Testing whether energies add for a Coulomb-plus-quartic potential on the half-line

(a) A particle on the half-line x > 0, with ψ(0) = 0, has H = −d²/dx² + V with V = 4x⁴ − 1/x (ħ²/2m = 1). E₀ is its lowest energy. Writing ψ = xf(x) makes f a radial function in 3 dimensions, with ∇²f = f″ + 2f′/x and weight x². Let e₁ and e₂ be the corresponding energies with V replaced by V₁ = −1/x and by V₂ = 4x⁴. Prove or refute the claim E₀ ≥ e₁ + e₂.
(b) As in (a), with V = 4x⁴ − 2/x and V₁ = −2/x.
(c) As in (a), with V = 4x⁴ − 6/x and V₁ = −6/x.

Bounds are rounded outwards (lower ones down, upper ones up). Percentages and bounds on e₁ + e₂ come from the rounded numbers as printed.

(a) Adding the two Hamiltonians counts the kinetic energy twice, so the claim is not automatic. For real W(x), integrating ‖f′ + Wf‖² by parts gives H = A†A + U, with A = d/dx + W and U = V + div W − W², where div W = W′ + 2W/x (it is enough to treat f that vanish near x = 0). As A†A ≥ 0, H ≥ inf U, and a number lies under U if the difference can be written with no negative term.

For V₁. With W = a, U = −a² + (2a − 1)/x, and inf U is largest near a = 0.500. For W = 1/2,
  div W = 1/x and W² = 1/4
  U = −1/4
so e₁ ≥ −1/4 = −0.25.

For V₂. With W = bx² + ax, U = (4 − b²)x⁴ − 2abx³ − a²x² + 4bx + 3a, and inf U is largest near a = 1.89 and b = 0.707. For W = 3x²/4 + 15x/8,
  div W = 3x + 45/8 and W² = 9x⁴/16 + 45x³/16 + 225x²/64
  U = 55x⁴/16 − 45x³/16 − 225x²/64 + 3x + 45/8
  U − 45/8 = 55x⁴/16 − 45x³/16 − 225x²/64 + 3x = (55/16)x²(x − 1)² + (65/16)x(x − 89/104)² + 331x/13312 ≥ 0
so e₂ ≥ 45/8 > 5.62.

For V. The state f = e^(−a²x²/2) has ⟨xⁿ⁺²⟩/⟨xⁿ⟩ = (n + 3)/(2a²) and ⟨x⟩ = 2/(√π·a), and kinetic energy 3a²/2. So ⟨H⟩ = 3a²/2 + 15/a⁴ − 2a/√π, which has a minimum near a = 1.72, and a = 5/3 gives E₀ ≤ 25/6 + 243/125 − 10/(3√π) < 4.24.

So E₀ ≤ 4.24 < 5.37 ≤ e₁ + e₂, and the claim is false. Numerically (uncertified) e₁ ≈ −0.250, e₂ ≈ 6.032 and E₀ ≈ 4.182, so the sum is off by 36% of the kinetic energy (4.39).

(b) For V₁. With W = a, U = −a² + (2a − 2)/x, and inf U is largest near a = 1.00. For W = 1,
  div W = 2/x and W² = 1
  U = −1
so e₁ ≥ −1.

For V₂. With W = ax, U = 4x⁴ − a²x² + 3a, and inf U is largest near a = 2.29. For W = 5x/2,
  div W = 15/2 and W² = 25x²/4
  U = 4x⁴ − 25x²/4 + 15/2
  U − 5 = 4x⁴ − 25x²/4 + 5/2 = 4(x² − 25/32)² + 15/256 ≥ 0
so e₂ ≥ 5.

For V. The state f = e^(−a²x²/2) has ⟨xⁿ⁺²⟩/⟨xⁿ⟩ = (n + 3)/(2a²) and ⟨x⟩ = 2/(√π·a), and kinetic energy 3a²/2. So ⟨H⟩ = 3a²/2 + 15/a⁴ − 4a/√π, which has a minimum near a = 1.80, and a = 7/4 gives E₀ ≤ 147/32 + 3840/2401 − 7/√π < 2.25.

So E₀ ≤ 2.25 < 4.00 ≤ e₁ + e₂, and the claim is false. Numerically (uncertified) e₁ ≈ −1.000, e₂ ≈ 6.032 and E₀ ≈ 2.171, so the sum is off by 58% of the kinetic energy (4.96).

(c) For V₁. With W = a, U = −a² + (2a − 6)/x, and inf U is largest near a = 3.00. For W = 3,
  div W = 6/x and W² = 9
  U = −9
so e₁ ≥ −9.

For V₂. With W = ax, U = 4x⁴ − a²x² + 3a, and inf U is largest near a = 2.29. For W = 2x,
  div W = 6 and W² = 4x²
  U = 4x⁴ − 4x² + 6
  U − 5 = 4x⁴ − 4x² + 1 = 4(x² − 1/2)² ≥ 0
so e₂ ≥ 5.

For V. The state f = e^(−ax) has ⟨xⁿ⁺¹⟩/⟨xⁿ⟩ = (n + 3)/(2a), and kinetic energy a². So ⟨H⟩ = a² + 90/a⁴ − 6a, which has a minimum near a = 3.40, and a = 7/2 gives E₀ ≤ 49/4 + 1440/2401 − 21 = −78275/9604 < −8.15.

So E₀ ≤ −8.15 < −4.00 ≤ e₁ + e₂, and the claim is false. Numerically (uncertified) e₁ ≈ −9.000, e₂ ≈ 6.032 and E₀ ≈ −8.339, so the sum is off by 50% of the kinetic energy (10.8).